A lower bound from overlapping impurity models for a 12-site piece of the triangular lattice in the attractive Hubbard model

The sites, with one orbital each, lie on a triangular grid:

   1
 2   3   4   5   6
   7       8   9  10
        11      12

The 18 nearest-neighbour bonds are 1–2–3–4–5–6, 8–9–10, 1–3, 2–7, 3–7, 4–8, 5–8, 5–9, 6–9, 6–10, 8–11, 9–12 and 10–12. The Hamiltonian is H = −t Σ hᵢⱼ + U Σ nᵢ↑nᵢ↓, where hᵢⱼ = Σσ (c†ᵢσ cⱼσ + h.c.) hops along a bond. Here t = 1 and U = −2, so energies are in units of t.

We bound E₀, the lowest energy of this finite lattice model with 12 electrons, by writing H as small impurity models plus free electrons.

Bounds are rounded outwards (lower ones down, upper ones up, after a tiny safety margin that can shift even round values). Gaps and their percentages come from the printed numbers.

The one-electron levels are −3.467, −2.678, −1.692, −0.496, −0.122, 0, 0.459, 1.202, 1.222, 1.554, 1.872 and 2.147, so 12 free electrons close a shell below a gap of 0.459. The best determinant found gives −23.625 and a Lanczos vector of spin 0 over 853,776 determinants gives E₀ ≤ −24.157. The difference, 0.532, serves as the correlation energy.

Let P be the spin-summed density matrix of free electrons at a temperature τ. For τ = 0.3, the best of seven tried for single sites, the chemical potential is 0.32 and the occupations, each rounded from its full value, are over 1.99 (×3), 1.88, 1.63, 1.49, 0.77, 0.10, 0.09, 0.03, 0.01 and under 0.01. In P, site i is tied to just one other orbital, its bath fᵢ ∝ Σ Pᵢⱼcⱼ over j ≠ i. Since −2n↑n↓ = −(n − 1)² − (n − 1), we take from H, for each site, the two-orbital piece −(nᵢ − 1)² − vΣσ(c†ᵢσfᵢσ + h.c.) + a(nᵢ − 1) + b(Σσ f†ᵢσfᵢσ − 1), with fᵢ normalized. What remains has no interaction, and the lowest energies of all the parts add up to a lower bound, although the fᵢ overlap. A piece's lowest energy is taken over all electron numbers. Below, fᵢ is row i of 100P, rounded and without its smallest entries, for the first of the equivalent sites; v, a and b are tuned; and the slack is the piece's mean in the symmetry-averaged trial state less its bound.

sites | fᵢ ∝ | v | a | b | energy ≥ | slack
1, 7 | 52c₂ + 40c₃ − 33c₇ − 7c₄ − 4c₅ + 4c₁₁ + 3c₆ − 3c₈ + 3c₉ | 0.32 | 0.13 | 0.19 | −1.3213 | 0.066
2 | 52c₁ + 52c₇ + 43c₃ − 19c₄ + 7c₁₁ + 6c₉ + 5c₆ − 4c₁₂ − 3c₅ − 3c₁₀ | 0.36 | 0.19 | 0.09 | −1.3965 | 0.073
3 | 52c₄ + 43c₂ + 40c₁ + 40c₇ − 11c₉ − 10c₁₁ + 7c₁₀ − 6c₆ + 6c₁₂ − 3c₈ | 0.44 | 0.32 | 0.21 | −1.5301 | 0.072
4 | 52c₃ + 43c₅ + 37c₈ − 19c₂ − 18c₁₁ − 16c₆ − 9c₁₀ − 8c₉ − 7c₁ − 7c₇ | 0.35 | 0.16 | 0.2 | −1.3638 | 0.095
5 | 49c₆ + 43c₄ + 39c₈ + 36c₉ − 26c₁₂ − 20c₁₁ − 14c₁₀ − 4c₁ − 4c₇ − 3c₂ | 0.5 | 0.14 | 0.03 | −1.6320 | 0.076
6 | 49c₅ + 42c₁₀ + 36c₉ − 30c₁₂ − 16c₄ − 16c₈ − 12c₁₁ − 6c₃ + 5c₂ + 3c₁ + 3c₇ | 0.38 | 0.15 | 0.18 | −1.4115 | 0.080
8 | 67c₁₁ + 39c₅ + 37c₄ + 33c₉ − 16c₆ − 15c₁₀ + 4c₁₂ − 3c₁ − 3c₃ − 3c₇ | 0.59 | 0.27 | 0.16 | −1.7922 | 0.068
9 | 46c₁₂ + 41c₁₀ + 36c₅ + 36c₆ + 33c₈ − 11c₃ − 8c₄ + 6c₂ + 3c₁ + 3c₇ | 0.49 | 0.28 | 0.15 | −1.6201 | 0.072
10 | 58c₁₂ + 42c₆ + 41c₉ − 15c₈ − 14c₅ − 9c₄ + 7c₃ − 3c₂ | 0.42 | 0.21 | 0.13 | −1.4875 | 0.074
11 | 67c₈ − 20c₅ − 18c₄ − 12c₆ − 10c₃ + 7c₂ − 5c₁₂ + 4c₁ + 4c₇ | 0.25 | −0.12 | −0.04 | −1.2309 | 0.050
12 | 58c₁₀ + 46c₉ − 30c₆ − 26c₅ + 6c₃ − 5c₁₁ − 4c₂ + 4c₈ | 0.31 | 0.1 | 0.19 | −1.3174 | 0.065

The 12 pieces add up to at least −17.4246. H's one-body matrix less theirs has eigenvalues e = −2.753, −2.197, −1.074, 0.042, 0.113, 0.115, 0.117, 0.120, 0.186, 0.288, 0.588 and 0.814, and the remainder is Σ e(n − 1) over those orbitals. With 12 electrons Σ e(n − 1) is at least −7.867, so E₀ ≥ −7.867 − 17.4246 = −25.2916. The 12 pieces' slacks add up to 0.857, which is 76% of the 1.1346 between this and the upper bound. The pieces take so much hopping that the gap at the Fermi level shrinks from 0.459 to almost nothing in the remainder.

With P unrounded, τ sets how far the baths reach. A piece can also be a bond with its baths (orthogonalized to it and each other), any one-body terms and tuned shares of U. Each bound is found and verified in about 0.3 s for sites and 1.8 s for bonds, and gaps are shares of the correlation energy.

τ | neighbours' share of Σ Pᵢⱼ², i ≠ j | E₀ ≥ from 12 sites | gap | E₀ ≥ from 18 bonds | gap
0.1 | 79% | −25.595 | 270% | −24.576 | 79%
0.2 | 84% | −25.368 | 228% | −24.611 | 85%
0.3 | 87% | −25.270 | 209% | −24.591 | 82%
0.5 | 92% | −25.305 | 216% | −24.562 | 76%
0.7 | 95% | −25.355 | 225% | −24.566 | 77%
1 | 98% | −25.394 | 233% | −24.585 | 80%
2 | 99.7% | −25.501 | 253% | −24.633 | 89%

Without baths, the bounds and gaps are −28.913 (894%) for sites, −27.703 (667%) for bonds, −26.220 (388%) for triples and −25.270 (209%) for connected sets of four. At best, −24.562 ≤ E₀ ≤ −24.157. At other U, the best of those temperatures give:

U | best determinant | E₀ ≤ | τ | E₀ ≥ from sites | gap | τ | E₀ ≥ from bonds | gap
−0.5 | −18.5297 | −18.5708 | 0.1 | −18.7167 | 355% | 0.1 | −18.6120 | 100%
−1 | −20.178 | −20.333 | 0.2 | −20.776 | 286% | 0.1 | −20.468 | 87%
−4 | −31.443 | −32.867 | 1 | −34.744 | 132% | 1 | −33.572 | 50%
−8 | −51.725 | −53.281 | 2 | −55.443 | 139% | 2 | −54.018 | 47%